Laser alignment of 3-methylpyrrole at 20 GW/cm²

Treat 3-methylpyrrole (SMILES Cc1cc[nH]c1) as a rigid rotor with polarizabilities 12.11, 10.57 and 6.78 Å³ along its principal axes of inertia a, b and c (B3LYP/def2-SVPD), in a linearly polarized, nonresonant laser. With no angular momentum about the polarization, a state is a function of the polarization's direction n = (x, y, z) in that frame. In GHz, with L = −i n×∇ on the unit sphere, rounded rotational constants, a coupling of 0.3163 per Å³·GW/cm² and an isotropic shift dropped,

H = 8.61 L_x² + 3.32 L_y² + 2.43 L_z² − 33.7x² − 24y².

Ignoring nuclear spin, bound the ground level E, the distance δ to the lowest level that is odd under n → −n, and the alignment ⟨x²⟩. All claims are about this model, not about experiment.

Bounds, including derived ones, are rounded outwards (lower ones down, upper ones up). Percentages come from the printed numbers.

Write X = x², Y = y² and Z = z², so that X + Y + Z = 1. Since ‖(iL_x − w·yz)ψ‖² ≥ 0, L_x² ≥ w(Z − Y) − w²YZ for any real w, and cyclically for the other axes. The choices w = (−0.73, 2.32, −1.6) give

8.61 L_x² ≥ −6.2853(Z − Y) − 4.588269YZ,
3.32 L_y² ≥ 7.7024(X − Z) − 17.869568ZX,
2.43 L_z² ≥ −3.888(Y − X) − 6.2208XY,

so H ≥ U ≈ −22.11X − 21.603Y − 13.988Z − 4.588YZ − 17.87ZX − 6.221XY. A quadratic on a triangle is lowest at a corner, or at a stationary point of an edge or of the inside. The corners give −22.110, −21.603 and −13.988, and the stationary points −23.439 at (0.727, 0, 0.273), −23.422 at (0.541, 0.459, 0) and −23.482 at (0.628, 0.219, 0.153). Hence E ≥ −23.49, where the potential alone gives −33.7.

The table shows what each square is worth, with the other w's optimized again. If the w's add to zero, U is the local energy of the exponential of a quadratic form, as in Barta's method. Slack is the distance to the best upper bound below, −22.27763636, relative to the zero-point energy 11.4.

choice | bound | slack
all three free | −23.49 | 11%
sum zero: (−0.73, 2.3, −1.57) | −23.49 | 11%
without 8.61 L_x² | −24.81 | 22%
without 3.32 L_y² | −27.00 | 41%
without 2.43 L_z² | −25.28 | 26%

Here the third free parameter gains almost nothing over Barta's form.

From above, |x|² has ⟨x²⟩ = 5/7 and energy 5.75·4/3 − 33.7·5/7 − 24/7, so E ≤ −19.83, too high by 21% of the zero-point energy. To converge, keep the spherical harmonics of one parity up to degree J (Ritz's upper bound), and among the rest replace the potential by −33.7. That lowers H and leaves only degree J + 2 coupled, while higher degrees lie above 2.43(J + 4)(J + 5) − 33.7.

J (even, odd) | E | odd level | δ | time
0, 1 | [−25.0, −19.2] | [−21.0, −19.2] | [−1.8, 5.8] | 10 ms
2, 3 | [−22.31, −22.18] | [−20.431, −20.413] | [1.74, 1.90] | 10 ms
4, 5 | [−22.27770, −22.27714] | [−20.427724, −20.427678] | [1.84941, 1.85003] | 10 ms
6, 7 | [−22.27763723, −22.27763636] | [−20.427720126, −20.427720079] | [1.84991, 1.84992] | 20 ms

This passes the three squares at J = 2. Without the laser δ would be 5.75, so it is now 0.32 of that. E is concave in the coefficient 33.7 of −x², with slope −⟨x²⟩. It is at least −22.1095 at 33.4 and −22.4468 at 34, and at most −22.2776 midway. So (−22.1095 + 22.2776)/0.3 ≤ ⟨x²⟩ ≤ (−22.2776 + 22.4468)/0.3, and the a axis of 3-methylpyrrole has 0.5603 ≤ ⟨x²⟩ ≤ 0.5640. The last Ritz state has means (0.562, 0.25, 0.188) for (X, Y, Z), uncertified.

Gaps and ratios use the printed bounds unless stated. Intermediate decimals and uncertified values are each rounded from full precision.